The transverse-field Ising model on an elongated triangular pyramid, at Γ = 4

With Pauli matrices on 7 sites, H = C − Γ Σ Xᵢ and C = Σ J ZᵢZⱼ over 12 bonds:
J = 1 on 1–7, 2–5, 3–6
J = −1 on 1–2, 1–3, 1–4, 2–3, 2–7, 3–7, 4–5, 4–6, 5–6
Bound the lowest energy E₀.

Bounds are rounded outwards (lower ones down, upper ones up), and the values g(b) are rounded down before they are summed. Errors come from the printed bounds.

C is least, −8, in 4 configurations, such as {4,5,6} down, which frustrates 1–4, 1–7. So −8 − 7×4 = −36 ≤ E₀ ≤ −28, the energy with every X = 1. Give each site half of its bonds' energy, of size at most ½Σ|J|. Xᵢ anticommutes with that, so E₀ ≥ −4×√(4² + 1.5²) − 3×√(4² + 2²) ≥ −30.505.

No off-diagonal element is positive, so E₀ ≥ min Hψ/ψ over configurations, for any ψ > 0 (Barta). Take ψ = r^(C/2) with r = 0.882. If flipping site i raises C by 2bᵢ, then Hψ/ψ = Σ g(bᵢ) with g(b) = −b/2 − 4×0.882ᵇ, which is at least −4.421 at b = 4, −4.245 at 3, −4.112 at 2, −4.028 at 1, −4 at 0, −4.036 at −1, −4.142 at −2, −4.33 at −3, −4.61 at −4. The worst configuration at each value of C:
C | configurations | down spins of the worst | Hψ/ψ
−8 | 4 | {4,5,6} | 2g(4) + 2g(3) + 2g(1) + g(0) ≥ −29.388
−6 | 6 | {5,6} | 2g(4) + g(2) + 3g(1) + g(−1) ≥ −29.074
−4 | 12 | {1,2,4,5,6} | 2g(3) + g(2) + 2g(1) + g(0) + g(−2) ≥ −28.8
−2 | 30 | {2,3} | 3g(3) + 2g(0) + g(−2) + g(−3) ≥ −29.207
0 | 28 | {2,4,5,6} | g(3) + g(2) + 2g(1) + g(−1) + g(−2) + g(−4) ≥ −29.201
2 | 18 | {2,5,6} | g(2) + g(1) + g(0) + 3g(−1) + g(−4) ≥ −28.858
4 | 20 | {2,3,4} | 2g(1) + 2g(0) + 2g(−3) + g(−4) ≥ −29.326
6 | 10 | {2,4,5} | g(0) + 3g(−1) + g(−2) + g(−3) + g(−4) ≥ −29.19
So Barta's bound is E₀ ≥ −29.388.

The eigenvector certifies −28.77688 ≤ E₀ ≤ −28.77687. It has mean X ≈ 0.97, and weight ≈ 0.085 on the 4 minima of C. Optimized Barta and Rayleigh bounds, with sizes counted after symmetry, and errors from that upper end relative to the 0.77687 that it gains below −28:
  log ψ ∝ C (1 parameter): −29.360 (75%) and −28.7706 (0.81%)
  a weight per bond (8 parameters): −29.092 (41%) and −28.7733 (0.46%)
  + ZᵢZⱼ at distance 2 (13 parameters): −28.817 (5.2%) and −28.77684 (<0.01%)
  + any function of each bᵢ (20 parameters): −28.7833 (0.83%) and −28.77687 (<0.01%)
Minimizing ⟨H⟩ subject only to ⟨O†O⟩ ≥ 0 needs no enumeration. It gives −28.794 (2.2%; 44 moments) with O spanned by 1 and single Paulis, −28.794 (2.2%; 96 moments) with bond ZZ too and −28.77691 (<0.01%; 527 moments, 0.7 s) with all bond strings.

The two simple lower bounds at other fields, each retuned, with wC shared out among the sites and the rest bounded by C's minimum:
Γ | w | anticommutation ≥ | r | Barta ≥ | E₀ ≤
0.25 | 0.15 | −9.32 | 0.45 | −8.55 | −8.33
1 | 0.5 | −13.25 | 0.664 | −11.31 | −10.38
3 | 1 | −24.24 | 0.8467 | −22.81 | −22.05
10 | 1 | −71.05 | 0.9507 | −70.54 | −70.30